Randomly cut springs in a harmonic dimerized chain: the zero-point energy

Atoms of mass 1 on the infinite dimerized chain (odd and even bonds alternate) have one displacement x each. A site has 1 odd bond and 1 even bond. A bond costs ½K(x_i − x_j)², with K = 1 (odd) and 2 (even). Independently, with probability 1/4, each even bond is removed.
Bound the quantum ground-state energy per atom, e, with ħ = 1.

Bounds and ranges, including those in percent, are rounded outwards (lower ends down, upper ends up). Gaps and other percentages come from the printed bounds.

Let ξ = 1 or 0 be the factor on an even bond's stiffness, so that ξ_k = ⟨ξᵏ⟩ = 3/4 for every k ≥ 1. With D the force-constant matrix in mass-weighted coordinates, e = ½ tr √D per atom. This is 0.771208 to 0.771264 if every ξ = 1, and 0.353553 to 0.353554 if every ξ = 0. It is jointly concave in the ξ's and, as a trace norm, jointly convex in their square roots. By Jensen's inequality, the uniform crystal with ξ = 3/4 gives e ≤ 0.7091, and that with ξ = 9/16 = ⟨√ξ⟩² gives e ≥ 0.6559. Raising one ξ lowers D^(−1/2), and with it the slope of e in any other, so e is also concave in the probability. Two pure domains thus give e ≥ 3/4 × 0.771208 + 1/4 × 0.353553 ≥ 0.6667.

At most μ₀ = 7/8 mode per atom can have ω > 0. The moments μ_k = tr Dᵏ per atom are sums over closed walks on the springs. Staying on one has the weight K(1/m_i + 1/m_j), and stepping to another at the same atom ±K/m. Using one even bond j times brings a factor ξ_j:
μ₁ = 1 + 2ξ₁ = 5/2
μ₂ = 2 + 4ξ₁ + 8ξ₂ = 11
μ₃ = 4 + 12ξ₁ + 24ξ₂ + 32ξ₃ = 55
μ₄ = 8 + 32ξ₁ + 80ξ₂ + 8ξ₁² + 128ξ₃ + 128ξ₄ = 577/2

Now 2e sums ω over the modes, and μ_k sums ω²ᵏ. By Hölder's inequality, e ≤ ½√(μ₀μ₁) ≤ 0.7396 and e ≥ ½√(μ₁³/μ₂) ≥ 0.5959. Polynomials that are nonnegative for ω ≥ 0 and have no odd power beyond ω, summed over the modes, do better:
(ω − 1)²(ω − 2.5)²(ω² + 7ω + 14.75) = ω⁶ − 17ω⁴ + 138.1875ω² − 214.375ω + 92.1875 ≥ 0, so 428.75e ≤ 92.1875μ₀ + 138.1875μ₁ − 17μ₂ + μ₃, or e ≤ 0.6861.
ω(ω − 1.5)²(ω − 2.5)²(316ω³ + 2528ω² + 7201ω + 7680) = 316ω⁸ − 5597ω⁶ + 36387.25ω⁴ − 129135.9375ω² + 108000ω ≥ 0, so 216000e ≥ 129135.9375μ₁ − 36387.25μ₂ + 5597μ₃ − 316μ₄, or e ≥ 0.6446.

Such polynomials with n double roots need the moments up to μ_2n, and the best roots are Gauss nodes. The moments are exact, from an expansion in the fluctuations of ξ with the listed number of terms.
n | μ_2n/μ_(2n−1) | terms | e ≥ | e ≤ | gap/upper bound | seconds from n − 1 to n
2 | 5.25 | 11 | 0.651 | 0.684 | 4.8% | 0.002
3 | 5.44 | 23 | 0.6607 | 0.6767 | 2.4% | 0.001
4 | 5.53 | 40 | 0.6666 | 0.6739 | 1.1% | 0.001
5 | 5.60 | 68 | 0.6683 | 0.6732 | 0.73% | 0.001
6 | 5.65 | 108 | 0.66991 | 0.67254 | 0.39% | 0.002
8 | 5.72 | 268 | 0.67100 | 0.67222 | 0.18% | 0.002
10 | 5.77 | 612 | 0.67146 | 0.67210 | 0.095% | 0.004
12 | 5.80 | 1360 | 0.67169 | 0.67205 | 0.054% | 0.005
14 | 5.83 | 2912 | 0.671806 | 0.672021 | 0.032% | 0.01
16 | 5.84 | 6160 | 0.671877 | 0.672010 | 0.020% | 0.02
In all, 0.671877 ≤ e ≤ 0.672010.

The random mixture lies 0.75% to 0.79% above two pure domains. At other probabilities, with n = 15:
probability | μ₁ | μ₂ | e ≥ | e ≤ | excess over domains
0.1 | 2.8 | 12.8 | 0.73192 | 0.73244 | 0.33% to 0.42%
0.5 | 2 | 8 | 0.568291 | 0.568313 | 1.045% to 1.055%
0.75 | 1.5 | 5 | 0.461939 | 0.461941 | 0.864% to 0.868%
0.9 | 1.2 | 3.2 | 0.397121 | 0.397122 | 0.454% to 0.457%